Anisotropic Rabi model: second level of a sector

A doublet (σz = ±1, σ₊ = σ₋† = |↑⟩⟨↓|) couples to an untruncated oscillator a. In units of a's quantum,
H = a†a + 1.5σz + 0.2(aσ₊ + a†σ₋) + 0.4(a†σ₊ + aσ₋).
Enclose the second-lowest eigenvalue E among the states that H connects to |0,↑⟩ (no quanta).

Bounds are rounded outwards (lower ones down, upper ones up). Gaps come from the printed numbers.

aσ₋ annihilates |0,↑⟩, and a†σ₋ and a†σ₊ alternately generate |0,↑⟩, |1,↓⟩, |2,↑⟩, |3,↓⟩, |4,↑⟩, …. In this chain d(n) = ⟨n|H|n⟩ and β(n) = ⟨n−1|H|n⟩², counting sites from 0.
|2j,↑⟩: d(2j) = 2j + 1.5, β(2j) = 0.16(2j).
|2j+1,↓⟩: d(2j+1) = (2j+1) − 1.5 = 2j − 0.5, β(2j+1) = 0.04(2j+1).
Thus d = 1.5, −0.5, 3.5, 1.5, 5.5, 3.5, 7.5, 5.5, … and β = 0, 0.04, 0.32, 0.12, 0.64, 0.2, 0.96, 0.28, ….

For any weight q > 0, a link can lower the energy by at most qψ(n)² + (β/q)ψ(n−1)², by a completed square. So H ≥ diag R, with R(n) = d(n) − q(n) − β(n+1)/q(n+1) and q(0) = 0. For the tail, q(2j) = 0.8(2j) and q(2j+1) = 0.32(2j+1) give
R(2j) = 2j + 1.5 − 0.8(2j) − 0.125 = 0.4j + 1.375,
R(2j+1) = 2j − 0.5 − 0.32(2j+1) − 0.2 = 1.36j − 1.02.
Beyond site 6, R(n) ≥ R(8) = 2.975 ≥ x = 1.293, so there the pivots of H − x, eliminated inwards by p(n) = d(n) − x − β(n+1)/p(n+1), are at least q(n). From q(7) = 2.24, rounding down:
p(6): 6.207 − 0.28/2.24 → 6.082
p(5): 2.207 − 0.96/6.082 → 2.049
p(4): 4.207 − 0.2/2.049 → 4.109
p(3): 0.207 − 0.64/4.109 → 0.051
p(2): 2.207 − 0.12/0.051 → −0.146
p(1): −1.793 + 0.32/0.146 → 0.398
p(0): 0.207 − 0.04/0.398 → 0.106
With one negative pivot, Sylvester's law of inertia allows at most one level below x, so E ≥ 1.293.

Cutting the chain after site 6 can only raise each level (Ritz). At x = 1.295, rounding up:
p(6): 6.205 → 6.205
p(5): 2.205 − 0.96/6.205 → 2.051
p(4): 4.205 − 0.2/2.051 → 4.108
p(3): 0.205 − 0.64/4.108 → 0.05
p(2): 2.205 − 0.12/0.05 → −0.195
p(1): −1.795 + 0.32/0.195 → −0.153
p(0): 0.205 + 0.04/0.153 → 0.467
Two are negative, so E < 1.295.

Likewise, with more digits and enough sites to converge, for levels 1 to 3:
level | uncoupled | lower | upper
1 | −0.5 | −0.5984 | −0.5983
2 | 1.5 | 1.2935 | 1.2936
3 | 1.5 | 1.5186 | 1.5187
Levels 2 and 3 stay at least 0.225 apart.

Levels 1 to 3 have the mean spacing D ≈ 1.06. Each row is a separate certificate, whose pivots keep more digits than the worked ones.
last site kept | lower (pivots) | upper (chain cut there) | gap/D | time
1 | 0.34 (tail) | 1.52 | 1.1 | 3 ms
2 | 0.34 (tail) | 1.52 | 1.1 | 3 ms
3 | 1.25 | 1.45 | 0.19 | 4 ms
5 | 1.29347 | 1.29380 | 3.1e-4 | 3 ms
6 | 1.2935505 | 1.2935560 | 5.2e-6 | 3 ms
8 | 1.2935530225 | 1.2935530244 | 1.8e-9 | 4 ms
(tail): set by the least R further out.

The uncertified eigenvector's largest weights are 93.9% on |3,↓⟩, 3.6% on |4,↑⟩ and 2.0% on |2,↑⟩, with ⟨a†a⟩ ≈ 3.01 and ⟨σz⟩ ≈ −0.885.